The quadrupole polarizability of a two-scale Coulomb well, in three dimensions

One particle moves in the 3D continuum with H = −½∇² + V and V = −1/(2r) + [3/8 − 1/(2r)]/[1 + (1/2) exp(r/2)]. The positive function ψ = exp(−r) + (1/2) exp(−r/2) solves Hψ = Eψ with E = −1/8, and so is the ground state. For W = r² P₂(cos θ), bound α = 2⟨Wψ|(H − E)⁻¹|Wψ⟩/⟨ψ|ψ⟩ from both sides, using only averages in ψ. Bounds are rounded outwards. Widths are taken from the printed bounds; other table entries, intermediate steps and diagnostics use unrounded values.

As an exception, percentages come from the printed numbers.

The density ψ² has ⟨r²⟩ = 3211/435, ⟨r³⟩ = 16489/522, ⟨r⁴⟩ = 88555/522, ⟨r⁵⟩ = 3444007/3132 and ⟨r⁶⟩ = 19608757/2349. With u = rψ′/ψ, ⟨u²r²⟩ = 27875/522, ⟨u²r³⟩ = 1010135/3132 and ⟨u²r⁴⟩ = 5464277/2349, and by parts ⟨2urᵏ⟩ = −(k + 3)⟨rᵏ⟩. The angular factor Y = P₂(cos θ) has mean square 1/5, and −r²∇²Y = 6Y.

For a trial response Fψ, the energy above E is ½⟨|∇F|²⟩, so Hylleraas's principle reads α ≥ ⟨4FW − |∇F|²⟩. With F = f(r)Y this is (1/5)⟨4fr² − f′² − 6f²/r²⟩. The best multiple of r² gives Kirkwood's α ≥ (1/5)×(88555/261)²/(6422/87) ≈ 311.9. Adding r³ gives the matrix [6422/87, 32978/87; 32978/87, 442775/174] and source v = (88555/261, 3444007/1566), so f = 0.6738 r² + 0.7639 r³ and α ≥ (1/5)×1908.57 ≈ 381.71.

From above, take any flow J that carries the induced charge, −∇·(ψ²J) = 2ψ²W. Then ⟨4FW − |∇F|²⟩ = ⟨|J|² − |J − ∇F|²⟩, so α ≤ ⟨|J|²⟩ (Thomson's principle), with no need for a gap. For J = aY r̂ + br∇Y, any a(r) fixes 6b = 2r³ + ra′ + (2 + 2u)a, and α ≤ (1/5)⟨a² + 6b²⟩. A purely angular flow gives α ≤ (2/15)⟨r⁶⟩ = 39217514/35235 ≈ 1114. For a = cr, the bound is (1/30)[78435028/2349 − 2×(354220/261)c + Bc²], with B = 4×(27875/522) − 15×(3211/435) = 26851/261. At c = 354220/26851 it is α ≤ 516.3. Two terms have B = [26851/261, 416531/783; 416531/783, 8308193/2349] and the source 4v, so a = 1.489 r + 2.263 r² and α ≤ 382.02.

With n terms on each side (powers 2, 3, 4, 5, … in f, and one lower in a):
n | ms | α ≥ | α ≤ | width/α
1 | 0.8 | 311 | 517 | 54%
2 | 2 | 381.71 | 382.02 | 0.081%
3 | 4 | 381.724 | 381.810 | 0.023%
4 | 9 | 381.743 | 381.810 | 0.018%
6 | 17 | 381.7624 | 381.7689 | 0.0017%
8 | 28 | 381.76285 | 381.76328 | 0.00011%
12 | 65 | 381.762966 | 381.762990 | 6.3×10⁻⁶%

Before rounding, the width is exactly ⟨|J − ∇F|²⟩. The flow accounts for 66% of it at n = 1 and 83% at n = 2. Kirkwood's value, 311.906, is 18% too low. Read backwards with the last row, Unsöld's α ≤ 2⟨W²⟩/Δ limits the gap Δ from E to this channel's spectrum to at most 0.1778, which says less than the continuum's threshold, 1/8 above E.